Closed-walk bounds for the Γ-matrix Kitaev model on the maple-leaf lattice with centred hexagons, K = (3, 2, 1, 1)

Eight-level systems, each with seven anticommuting Hermitian matrices Γ that square to 1, sit on the infinite maple-leaf lattice with centred hexagons. Its 2D cell has seven sites (A1 to A6, B), and A5(0,−1) is A5 shifted by (0,−1) cells. Each cell's 21 bonds form four symmetry classes:
class 1, K₁ = 3: A1–A3, A1–A4, A2–A5(0,−1), A2–A6(0,−1), A3–A4, A5–A6 (making triangles)
class 2, K₂ = 2: A1–A2, A3–A6, A4–A5(1,0) (making dimers)
class 3, K₃ = 1: A1–A5(1,0), A1–A6(0,−1), A2–A3, A2–A4(−1,−1), A3–A5, A4–A6 (making hexagons)
class 4, K₄ = 1: A1–B(1,0), A2–B, A3–B, A4–B(1,1), A5–B, A6–B(1,1) (spokes, making six-arm stars)
A site uses a different Γ for each of its bonds in H = Σ K ΓᵢΓⱼ. Bound the ground-state energy per site, e, without assuming a flux sector.

Bounds are rounded outwards (lower ones down, upper ones up), and any percentage after “over” down. Gaps come from the printed bounds.

Kitaev's mapping turns H into free Majorana fermions with conserved bond signs uᵢⱼ = −uⱼᵢ = ±1. For the best signs, e = −⟨|ε|⟩/2, averaged over the eigenvalues ε of Mᵢⱼ = iKuᵢⱼ. Row sums show |ε| ≤ 11. The moments μₙ = ⟨εⁿ⟩ count closed walks, and odd loops cancel against their reverses. Let w₁, w₂, w₃, w₄ be the mean product of iu around these loops, from −1 (π flux) to 1:
w₁: A1–A3–A6–A4, six squares a cell
w₂: A1–A2–B–A3, six squares a cell
w₃: A3–A4–A6–A5, three squares a cell
w₄: A2–A3–A5–B, six squares a cell
With ΣK² = 25 at A1 and 6 at B,
  μ₂ = 156/7
  μ₄ = 6480/7 + (864/7)w₁ + (288/7)w₂ + (216/7)w₃ + (48/7)w₄
  μ₆ = 44064 + (88128/7)w₁ + (28080/7)w₂ + (24624/7)w₃ + (5472/7)w₄ + (20796/7)v
where −1 ≤ v ≤ 1 averages the 105 further loops a cell that 6 steps can trace.

Cauchy–Schwarz gives e ≥ −√μ₂/2 ≥ −2.3604. An even polynomial that touches t = |ε| from above at 3 and 6 uses more:
  32076 + 6075t² − 108t⁴ + t⁶ − 26244t = (t − 3)²(t − 6)²(99 + 18t + t²) ≥ 0.
Averaging gives 26244⟨|ε|⟩ ≤ 780840/7 − (5184/7)w₁ − 432w₂ + (1296/7)w₃ + (288/7)w₄ + (20796/7)v, which is at most 811428/7, at w₁ = −1, w₂ = −1, w₃ = 1, w₄ = 1 and v = 1. So e ≥ −67619/30618 > −2.2085.

For a trial sector, take u = 1 along each bond as listed, but −1 on A2–A5(0,−1), A1–A2, A3–A6, A2–A3, A3–A5, A2(0,1)–A5, A1(0,1)–A6, A4(0,1)–A6(0,1), A3(0,1)–B(0,1) and A6(0,1)–B(1,2), repeated by (1,2) and (1,0). Then w₁ = −1, w₂ = −1, w₃ = −1 and w₄ = −1, and this sector has μ₄ = 5064/7 and μ₆ = 180324/7. Hölder's inequality gives e ≤ −√(μ₂³/μ₄)/2 ≤ −1.9557, and polynomials under |ε| of degree 8 and 60 give −2.1121 and −2.1752. An uncertified band sum is −2.1753.

Any even polynomial above |ε| on [0, 11] bounds e from below once every loop is given its worst flux. A linear program picks one of each degree, and Sturm's theorem checks it. The last two columns describe the uncertified optimum, and like the gap they use the loop relations.
degree | loop types | e ≥ | with loop relations | relative gap to −2.1752 | touches at t | w₁, w₂, w₃, w₄
2 | 0 | −2.3604 | −2.3604 | 8.5% | 4.7 | –
4 | 4 | −2.3097 | −2.3097 | 6.2% | 4.5, 11.0 | −1, −1, −1, −1
6 | 24 | −2.1996 | −2.1889 | 0.63% | 2.6, 6.1 | −0.95, −0.95, −0.95, −0.95
8 | 207 | −2.1996 | −2.1860 | 0.50% | 2.4, 6.0, 11.0 | −1, −1, −1, −1
The 2882 loop relations at degree 8 are among the linear inequalities that follow when two loops' signs fix that of a third.

The best lower bound is the table's entry for degree 8 with loop relations, from a separate polynomial that isn't printed. So −2.1860 ≤ e ≤ −2.1752. At degree 8 with the loop relations, w₁ ≥ −0.78 would force e ≥ −2.1750, so over 89% of those squares have π flux; and w₂ ≥ −0.68 would force e ≥ −2.1750, so over 84% of those squares have π flux; and w₃ ≥ −0.49 would force e ≥ −2.1750, so over 74% of those squares have π flux. Only w₁, w₂ and w₃ were tested in this way.